Two fermions and an impurity in a one-dimensional trap

Two identical fermions A of mass 2 and an atom B of mass 1 move on a continuous line, each in a harmonic trap with ħ = ω = 1. Pairs repel by gδ(x − x′), with g(AB) = 5. E is the second level of even parity of the internal motion, without the centre of mass's ½.

Bounds are rounded outwards (lower ones down, upper ones up). Gaps come from the printed numbers.

In mass-scaled coordinates this is a plane oscillator, where a pair of reduced mass μ makes a δ line of strength γ = g√μ: 5√(2/3) = 4.0825 for AB. Each ordering fills a wedge of angle φ, with cos²φ = 1 × (2/3)/2² = 1/6 (65.905°) for AAB and cos²φ = (2/3) × (2/3)/1² = 4/9 (48.190°) for ABA. Free levels are 3, 5, 5, 7, 7, 7, 9, 9, …, and hard cores on all three pairs give 3 + 180°/65.905° in AAB, so 5 ≤ E ≤ 5.732.

In the free states with (3, 1) and (1, 3) quanta along and across AA, √π V = 2 × 4.0825 × [[0.3453, −0.0791], [−0.0791, 0.5768]] ≈ [[2.819, −0.646], [−0.646, 4.710]], with eigenvalues 2.619 and 4.910, so first order estimates 5 + 2.619/√π = 6.478, beyond even the hard-core value.

Weinstein weakens each line by letting it act on only n Hermite modes. With G their free resolvent, each negative eigenvalue of 1/γ + G(ε) is a level lifted above ε. One mode for each line lifts this level by less than 0.01.

Rayleigh–Ritz with polynomials in each wedge's polar coordinates gives upper bounds. Gaps are relative to the shift from 5, about 0.531.
n | trial functions | lower | upper | gap | time
1 | hard cores | 5.00 | 5.74 | 139% | 30 ms
2 | hard cores | 5.20 | 5.74 | 102% | 40 ms
4 | 36 | 5.5310 | 5.5330 | 0.38% | 40 ms
8 | 78 | 5.531298 | 5.531310 | 0.0023% | 60 ms
16 | 170 | 5.53130811 | 5.53130899 | 0.00017% | 0.11 s
So 5.53130811 ≤ E ≤ 5.53130899.

The same methods enclose the other low levels of this symmetry.
level | free | bounds (lower at n = 8) | all cores hard
lowest | 3 | [3.559721, 3.559725] | 1 + 180°/65.905° ≈ 3.731 in AAB
third | 5 | [6.154057, 6.154058] | 1 + 360°/65.905° ≈ 6.462 in AAB
fourth | 7 | [7.508339, 7.508373] | 5 + 180°/65.905° ≈ 7.731 in AAB
fifth | 7 | [7.713959, 7.713960] | 3 + 360°/65.905° ≈ 8.462 in AAB
sixth | 7 | [8.137194, 8.137195] | 1 + 360°/48.190° ≈ 8.470 in ABA

Scaling all couplings:
g(AB) | lower at n = 16 | upper
0.5 | 5.1302597 | 5.1302598
2.5 | 5.4057205 | 5.4057210
10 | 5.6198797 | 5.6198814
50 | 5.7069728 | 5.7069754